Random isotopes in a harmonic fluorite lattice: the zero-point energy

Atoms of mass 1 on the infinite fluorite lattice (fcc A sites, bonded to B sites in all the tetrahedral holes) have one displacement x each. An A site (1/3 of all) has 8 neighbours, and a B site has 4 neighbours. A bond costs ½K(x_i − x_j)², with K = 1, and each site has a tether x². Independently, with probability 3/4, each B atom has its mass multiplied by 1/4.
Bound the quantum ground-state energy per atom, e, with ħ = 1.

Bounds and ranges, including those in percent, are rounded outwards (lower ends down, upper ends up). Gaps and other percentages come from the printed bounds.

Let ξ = 1 or 4 be the factor on a B atom's inverse mass, so that ξ_k = ⟨ξᵏ⟩ = 13/4, 49/4, 193/4, 769/4. With D the force-constant matrix in mass-weighted coordinates, e = ½ tr √D per atom. This is 1.326856 to 1.326857 if every ξ = 1, and 2.136820 to 2.136821 if every ξ = 4. It is jointly concave in the ξ's and, as a trace norm, jointly convex in their square roots. By Jensen's inequality, the uniform crystal with ξ = 13/4 gives e ≤ 1.9768, and that with ξ = 49/16 = ⟨√ξ⟩² gives e ≥ 1.9339. With Φ the force constants, D has the spectrum of D′ = √Φ M⁻¹ √Φ, which is linear in the ξ's. Raising one ξ lowers D′^(−1/2), and with it the slope of e in any other, so e is also concave in the probability. Two pure domains thus give e ≥ 1/4 × 1.326856 + 3/4 × 2.136820 ≥ 1.9343.

At most μ₀ = 1 mode per atom can have ω > 0. The moments μ_k = tr Dᵏ per atom are sums over closed walks on the atoms. Staying has the weight 10/m on A and 6/m on B, and stepping along a bond −K/m. Using one B atom j times brings a factor ξ_j:
μ₁ = 10/3 + 4ξ₁ = 49/3
μ₂ = 100/3 + (16/3)ξ₁ + 24ξ₂ = 1034/3
μ₃ = 1000/3 + 80ξ₁ + 48ξ₂ + 144ξ₃ = 24388/3
μ₄ = 10000/3 + (3200/3)ξ₁ + (1984/3)ξ₂ + (160/3)ξ₁² + 384ξ₃ + 864ξ₄ = 600290/3

Now 2e sums ω over the modes, and μ_k sums ω²ᵏ. By Hölder's inequality, e ≤ ½√(μ₀μ₁) ≤ 2.0208 and e ≥ ½√(μ₁³/μ₂) ≥ 1.7777. Polynomials that are nonnegative for ω ≥ 0 and have no odd power beyond ω, summed over the modes, do better:
(ω − 3)²(ω − 5)²(ω² + 16ω + 79) = ω⁶ − 83ω⁴ + 3811ω² − 15360ω + 17775 ≥ 0, so 30720e ≤ 17775μ₀ + 3811μ₁ − 83μ₂ + μ₃, or e ≤ 1.9383.
ω(ω − 3)²(ω − 5)²(79ω³ + 1264ω² + 7201ω + 15360) = 79ω⁸ − 5597ω⁶ + 145549ω⁴ − 2066175ω² + 3456000ω ≥ 0, so 6912000e ≥ 2066175μ₁ − 145549μ₂ + 5597μ₃ − 79μ₄, or e ≥ 1.9204.

Such polynomials with n double roots need the moments up to μ_2n, and the best roots are Gauss nodes. The moments are exact, from an expansion in the fluctuations of ξ with the listed number of terms.
n | μ_2n/μ_(2n−1) | terms | e ≥ | e ≤ | gap/upper bound | seconds from n − 1 to n
2 | 24.6 | 289 | 1.9212 | 1.9372 | 0.83% | 0.004
3 | 25.2 | 1618 | 1.9299 | 1.9350 | 0.26% | 0.009
4 | 25.5 | 8328 | 1.93396 | 1.93439 | 0.022% | 0.02
5 | 25.7 | 41065 | 1.934194 | 1.934356 | 0.0084% | 0.1
6 | 25.9 | 197120 | 1.934322 | 1.934347 | 0.0013% | 0.6
7 | 26.1 | 934229 | 1.934337 | 1.934345 | 0.00041% | 4
In all, 1.934337 ≤ e ≤ 1.934345.

The random mixture lies 0.0003% to 0.0009% above two pure domains, so zero-point motion strictly favours demixing. At other probabilities, with n = 6 or the domains for the lower bound:
probability | μ₁ | μ₂ | e ≥ | e ≤ | excess over domains
0.1 | 128/15 | 1504/15 | 1.407852 (domains) | 1.407864 | at most 0.00083%
0.25 | 31/3 | 470/3 | 1.529347 (domains) | 1.529366 | at most 0.0013%
0.5 | 40/3 | 752/3 | 1.731838 (domains) | 1.731863 | at most 0.0015%
0.9 | 272/15 | 6016/15 | 2.055823 (domains) | 2.055832 | at most 0.00041%